Order of two Bloch levels at k = (1, 0, 0) in a body-centred orthorhombic lattice with space group Ibca

A particle in the infinite continuum has H = −∇² + V, with

V = 4 C₁ − 2.5 C₂
C₁ = sin 2x cos y sin z
C₂ = cos x sin y sin 2z

The coordinates are the phases bᵢ·r of the conventional cell's reciprocal basis, so ∇² = ∂x² + 1.5∂y² + 2∂z², with energies in units of ħ²b₁²/2m. Reciprocal vectors G = (h, j, l) have integer entries with h + j + l even, and |G|² = h² + 1.5j² + 2l².

At Bloch vector k = (1, 0, 0), sector A is even under (x, y, z) → (x, y + π, −z), and odd under (−x, y, z + π) and (x + π, −y, z). Sector B is even under (−x, y, z + π) and (x, y + π, −z), and odd under (x + π, −y, z). Bound their lowest levels, E_A and E_B, and Δ = E_B − E_A.

Bounds are rounded outwards (lower ones down, upper ones up). Percentages, and bounds on Δ for this V, come from the printed numbers.

Term by term V ≥ −(4×1 + 2.5×1) = −6.5, and subdividing the cell proves V ≥ v = −4.01.

Sector A has symmetrized waves of kinetic energy 1, 4.5, 7, …, of which 15 are needed.

function | kinetic energy t | mean square
f₁ = sin x | 1 | 1/2
f₂ = cos x cos y sin z | 4.5 | 1/8
f₃ = sin x cos 2y | 7 | 1/4
f₄ = sin 2y cos z | 8 | 1/4
f₅ = sin 3x | 9 | 1/2
f₆ = sin x cos 2z | 9 | 1/4
f₇ = cos 2x sin 2y cos z | 12 | 1/8
f₈ = cos 3x cos y sin z | 12.5 | 1/8
f₉ = sin 2x sin y sin 2z | 13.5 | 1/8
f₁₀ = sin 3x cos 2y | 15 | 1/4
f₁₁ = sin x cos 2y cos 2z | 15 | 1/8
f₁₂ = sin 3x cos 2z | 17 | 1/4
f₁₃ = sin 3x cos 2y cos 2z | 23 | 1/8
f₁₄ = sin 2y cos 3z | 24 | 1/4
f₁₅ = cos 2x sin 2y cos 3z | 28 | 1/8

C₁f₁ = (1/2) f₂ − (1/2) f₈
C₂f₁ = (1/2) f₉
Vf₁ = 2 f₂ − 2 f₈ − 1.25 f₉
C₁f₂ = (1/8) f₁ + (1/8) f₃ + (1/8) f₅ − (1/8) f₆ + (1/8) f₁₀ − (1/8) f₁₁ − (1/8) f₁₂ − (1/8) f₁₃
C₂f₂ = (1/8) f₄ + (1/8) f₇ − (1/8) f₁₄ − (1/8) f₁₅
Vf₂ = 0.5 f₁ + 0.5 f₃ − 0.3125 f₄ + 0.5 f₅ − 0.5 f₆ − 0.3125 f₇ + 0.5 f₁₀ − 0.5 f₁₁ − 0.5 f₁₂ − 0.5 f₁₃ + 0.3125 f₁₄ + 0.3125 f₁₅

So f₁ has energy θ = 1, and squared couplings (after normalization) w₂ = 2²/4 = 1, w₈ = 2²/4 = 1 and w₉ = 1.25²/4 = 0.390625. Orthogonal to f₁ and f₂, H ≥ t + v ≥ 7 − 4.01 = 2.99. So E = 0.52 is a lower bound if the Schur complement of H − E on f₁ and f₂ is nonnegative. Each other function lowers that by at most the product of its couplings over t + v − E, which leaves 1/2 × [[a, b], [b, c]], with
a = 0.48 − 1/7.97 − 0.390625/8.97 ≥ 0.31
c = 0.995 − 0.125/2.47 − (25/512)/3.47 − 0.375/4.47 − (25/1024)/7.47 − 0.1875/10.47 − 0.125/12.47 − 0.0625/18.47 − (25/512)/19.47 − (25/1024)/23.47 ≥ 0.808
b = 0.5
As a > 0 and ac ≥ b², E_A ≥ 0.52. From above, f₁ + u f₂ has energy (1 + u + 1.125 u²)/(1 + 0.25 u²), and u = −0.53 gives E_A ≤ 0.74.

Sector B starts at t = 1, 4.5, 7, …, of which 14 are needed.

function | t | mean square
g₁ = cos x | 1 | 1/2
g₂ = sin x cos y sin z | 4.5 | 1/8
g₃ = cos x cos 2y | 7 | 1/4
g₄ = cos 3x | 9 | 1/2
g₅ = cos x cos 2z | 9 | 1/4
g₆ = sin y sin 2z | 9.5 | 1/4
g₇ = sin 2x sin 2y cos z | 12 | 1/8
g₈ = sin 3x cos y sin z | 12.5 | 1/8
g₉ = cos 2x sin y sin 2z | 13.5 | 1/8
g₁₀ = cos 3x cos 2y | 15 | 1/4
g₁₁ = cos x cos 2y cos 2z | 15 | 1/8
g₁₂ = cos 3x cos 2z | 17 | 1/4
g₁₃ = cos 3x cos 2y cos 2z | 23 | 1/8
g₁₄ = sin 2x sin 2y cos 3z | 28 | 1/8

C₁g₁ = (1/2) g₂ + (1/2) g₈
C₂g₁ = (1/2) g₆ + (1/2) g₉
Vg₁ = 2 g₂ − 1.25 g₆ + 2 g₈ − 1.25 g₉
C₁g₂ = (1/8) g₁ + (1/8) g₃ − (1/8) g₄ − (1/8) g₅ − (1/8) g₁₀ − (1/8) g₁₁ + (1/8) g₁₂ + (1/8) g₁₃
C₂g₂ = (1/8) g₇ − (1/8) g₁₄
Vg₂ = 0.5 g₁ + 0.5 g₃ − 0.5 g₄ − 0.5 g₅ − 0.3125 g₇ − 0.5 g₁₀ − 0.5 g₁₁ + 0.5 g₁₂ + 0.5 g₁₃ + 0.3125 g₁₄

Here θ = 1, and w₂ = 2²/4 = 1, w₆ = 1.25²/2 = 0.78125, w₈ = 2²/4 = 1 and w₉ = 1.25²/4 = 0.390625. Keeping g₁ and g₂, with E = 0.38 below 7 − 4.01:
a = 0.62 − 0.78125/5.11 − 1/8.11 − 0.390625/9.11 ≥ 0.3
c = 1.03 − 0.125/2.61 − 0.375/4.61 − (25/1024)/7.61 − 0.1875/10.61 − 0.125/12.61 − 0.0625/18.61 − (25/1024)/23.61 ≥ 0.865
b = 0.5
As a > 0 and ac ≥ b², E_B ≥ 0.38. From above, g₁ + u g₂ has energy (1 + u + 1.125 u²)/(1 + 0.25 u²), and u = −0.53 gives E_B ≤ 0.74.

So far −0.36 ≤ Δ ≤ 0.22, which leaves the order open. Now let P project on a sector's n functions of least kinetic energy, listed above or not. Ritz's upper bound ignores the rest. Schur's lower bound keeps the couplings to them, but lowers V to −4.01 among them. Aronszajn's lowers W = V + 4.01 ≥ 0 to WP(PWP)⁻¹PW, and also bounds the second level, which Temple's inequality needs.

sector | n | Ritz (upper) | Schur | Aronszajn | Temple | (upper − best lower)/splitting | time
A | 1 | 1.00 | −0.35 | −0.18 | −2.31 | 1623% | 3 ms
A | 3 | 0.73 | 0.52 | 0.54 | 0.17 | 261% | 2 ms
A | 7 | 0.72 | 0.53 | 0.54 | 0.26 | 248% | 3 ms
A | 17 | 0.5910 | 0.5896 | 0.5897 | 0.5819 | 1.8% | 3 ms
A | 38 | 0.589860 | 0.589828 | 0.589828 | 0.589508 | 0.044% | 6 ms
A | 85 | 0.58983132 | 0.58983116 | 0.58983116 | 0.58982846 | 0.00022% | 16 ms
B | 1 | 1.00 | −0.41 | −0.21 | −4.38 | 1664% | 3 ms
B | 3 | 0.73 | 0.40 | 0.43 | −0.04 | 413% | 2 ms
B | 7 | 0.64 | 0.46 | 0.47 | 0.21 | 234% | 3 ms
B | 16 | 0.5195 | 0.5167 | 0.5168 | 0.5013 | 3.7% | 4 ms
B | 37 | 0.517226 | 0.517124 | 0.517126 | 0.516208 | 0.14% | 5 ms
B | 84 | 0.51713452 | 0.51713414 | 0.51713414 | 0.51712730 | 0.00052% | 13 ms

Hence −0.07269718 ≤ Δ ≤ −0.07269664, and B is lower. Among all the levels at this k (uncertified), E_A is band 2 and E_B is band 1.

First-order perturbation theory gives Δ = 0, missing the splitting. Second order gives 1 − 1/3.5 − 1/11.5 − 0.390625/12.5 ≈ 0.5961 for A, which is provably too high, by about 8.6% of |Δ|. For B it gives 1 − 1/3.5 − 0.78125/8.5 − 1/11.5 − 0.390625/12.5 ≈ 0.5042, which is provably too low, by about 18% of |Δ|.

By Hellmann–Feynman, ⟨C⟩ is a level's slope in that term's amplitude. Every term has mean 0 in f₁ and g₁. The means in the converged states are uncertified, and the last column is proved.

term | mean in state A | in state B | Δ without the term
C₁ | −0.19 | −0.18 | [−0.0919, −0.0918]
C₂ | 0.03 | 0.08 | [−0.000001, 0.000001]